Uncertainty principles compared for a linear-plus-cubic potential on the half-line

(a) A particle on the half-line x > 0, with ψ(0) = 0, has H = −d²/dx² + V with V = x³/4 − x/4 (ħ²/2m = 1). E₀ is its lowest energy. Find which inequalities for the kinetic energy T bound E₀, and how well.
(b) As in (a), with V = x³/4 − x/2.
(c) As in (a), with V = x³/4 − x.

Bounds are rounded outwards (lower ones down, upper ones up). Gaps and percentages come from the rounded numbers as printed.

(a) Writing ψ = xf(x) makes f a radial function in 3 dimensions, with ∇²f = f″ + 2f′/x and weight x².

The radial field x^q has divergence (q + 2)x^(q − 1), so Cauchy–Schwarz gives 4T⟨x^(2q)⟩ ≥ (q + 2)²⟨x^(q − 1)⟩². The power means ⟨x^k⟩^(1/k) grow with k.

Hardy, q = −1. T ≥ (1/4)⟨1/x²⟩, so H ≥ U = x³/4 − x/4 + 1/(4x²), and
  x²(U − 1/4) = x⁵/4 − x³/4 − x²/4 + 1/4 = (x − 1)²(x³/4 + x²/2 + x/2 + 1/4) ≥ 0
gives E₀ ≥ 1/4 = 0.25.

Coulomb, q = 0. With s = 1/⟨1/x⟩, T ≥ 1/s². But ⟨x⟩ ≥ s points the wrong way for −x/4, so the minimum of s³/4 − s/4 + 1/s², about 0.8146, is not shown to be a bound.

Heisenberg, q = 1. With s = √⟨x²⟩, T ≥ 9/(4s²), while ⟨x³⟩ ≥ s³ and ⟨x⟩ ≤ s. So ⟨H⟩ ≥ F = s³/4 − s/4 + 9/(4s²), and
  s²(F − 29/20) = s⁵/4 − s³/4 − 29s²/20 + 9/4 = (s − 3/2)²(s³/4 + 3s²/4 + 23s/16 + 259/384) + (961/1920)(s − 75/62)² ≥ 0
gives E₀ ≥ 29/20 = 1.45.

Upper bound. The mean energy of any trial state is at least E₀. The state f = e^(−a²x²/2) has ⟨xⁿ⁺²⟩/⟨xⁿ⟩ = (n + 3)/(2a²) and ⟨x⟩ = 2/(√π·a), and kinetic energy 3a²/2. So ⟨H⟩ = 3a²/2 + 1/(√π·a³) − 1/(2√π·a), which has a minimum near a = 0.868, and a = 7/8 gives E₀ ≤ 147/128 + 512/(343√π) − 4/(7√π) < 1.669.

So 1.450 ≤ E₀ ≤ 1.669, a gap of 13% of the zero-point energy (1.75). Numerically (uncertified) E₀ ≈ 1.6576. On the same scale the lower bounds 0.250 and 1.450 miss it by 80% and 12%, and the upper by 0.65%.

(b) Hardy, q = −1. T ≥ (1/4)⟨1/x²⟩, so H ≥ U = x³/4 − x/2 + 1/(4x²), and
  x²(U + 3/200) = x⁵/4 − x³/2 + 3x²/200 + 1/4 = (x − 11/10)²(x³/4 + 11x²/20 + 163x/400 + 121/1000) + (1/8)(x − 363/400)² + 4131/6400000 ≥ 0
gives E₀ ≥ −3/200 = −0.015.

Coulomb, q = 0. With s = 1/⟨1/x⟩, T ≥ 1/s². But ⟨x⟩ ≥ s points the wrong way for −x/2, so the minimum of s³/4 − s/2 + 1/s², about 0.4884, is not shown to be a bound.

Heisenberg, q = 1. With s = √⟨x²⟩, T ≥ 9/(4s²), while ⟨x³⟩ ≥ s³ and ⟨x⟩ ≤ s. So ⟨H⟩ ≥ F = s³/4 − s/2 + 9/(4s²), and
  s²(F − 43/40) = s⁵/4 − s³/2 − 43s²/40 + 9/4 = s(s − 3/2)²(s²/4 + 3s/4 + 19/16) + (4/5)(s − 855/512)² + 1251/65536 ≥ 0
gives E₀ ≥ 43/40 = 1.075.

Upper bound. The state f = e^(−a²x²/2) has ⟨xⁿ⁺²⟩/⟨xⁿ⟩ = (n + 3)/(2a²) and ⟨x⟩ = 2/(√π·a), and kinetic energy 3a²/2. So ⟨H⟩ = 3a²/2 + 1/(√π·a³) − 1/(√π·a), which has a minimum near a = 0.845, and a = 5/6 gives E₀ ≤ 25/24 + 216/(125√π) − 6/(5√π) < 1.340.

So 1.075 ≤ E₀ ≤ 1.340, a gap of 17% of the zero-point energy (1.60). Numerically (uncertified) E₀ ≈ 1.3232. On the same scale the lower bounds −0.015 and 1.075 miss it by 84% and 16%, and the upper by 1.1%.

(c) Hardy, q = −1. T ≥ (1/4)⟨1/x²⟩, so H ≥ U = x³/4 − x + 1/(4x²), and
  x²(U + 31/50) = x⁵/4 − x³ + 31x²/50 + 1/4 = x(x − 5/4)²(x²/4 + 5x/8 + 11/64) + (117/1600)(x − 6875/3744)² + 26303/7667712 ≥ 0
gives E₀ ≥ −31/50 = −0.62.

Coulomb, q = 0. With s = 1/⟨1/x⟩, T ≥ 1/s². But ⟨x⟩ ≥ s points the wrong way for −x, so the minimum of s³/4 − s + 1/s², about −0.2131, is not shown to be a bound.

Heisenberg, q = 1. With s = √⟨x²⟩, T ≥ 9/(4s²), while ⟨x³⟩ ≥ s³ and ⟨x⟩ ≤ s. So ⟨H⟩ ≥ F = s³/4 − s + 9/(4s²), and
  s²(F − 29/100) = s⁵/4 − s³ − 29s²/100 + 9/4 = s(s − 5/3)²(s²/4 + 5s/6 + 13/12) + (2717/2700)(s − 625/418)² + 23/90288 ≥ 0
gives E₀ ≥ 29/100 = 0.29.

Upper bound. The state f = e^(−a²x²/2) has ⟨xⁿ⁺²⟩/⟨xⁿ⟩ = (n + 3)/(2a²) and ⟨x⟩ = 2/(√π·a), and kinetic energy 3a²/2. So ⟨H⟩ = 3a²/2 + 1/(√π·a³) − 2/(√π·a), which has a minimum near a = 0.798, and a = 4/5 gives E₀ ≤ 24/25 + 125/(64√π) − 5/(2√π) < 0.652.

So 0.290 ≤ E₀ ≤ 0.652, a gap of 26% of the zero-point energy (1.39). Numerically (uncertified) E₀ ≈ 0.6208. On the same scale the lower bounds −0.620 and 0.290 miss it by 89% and 24%, and the upper by 2.2%.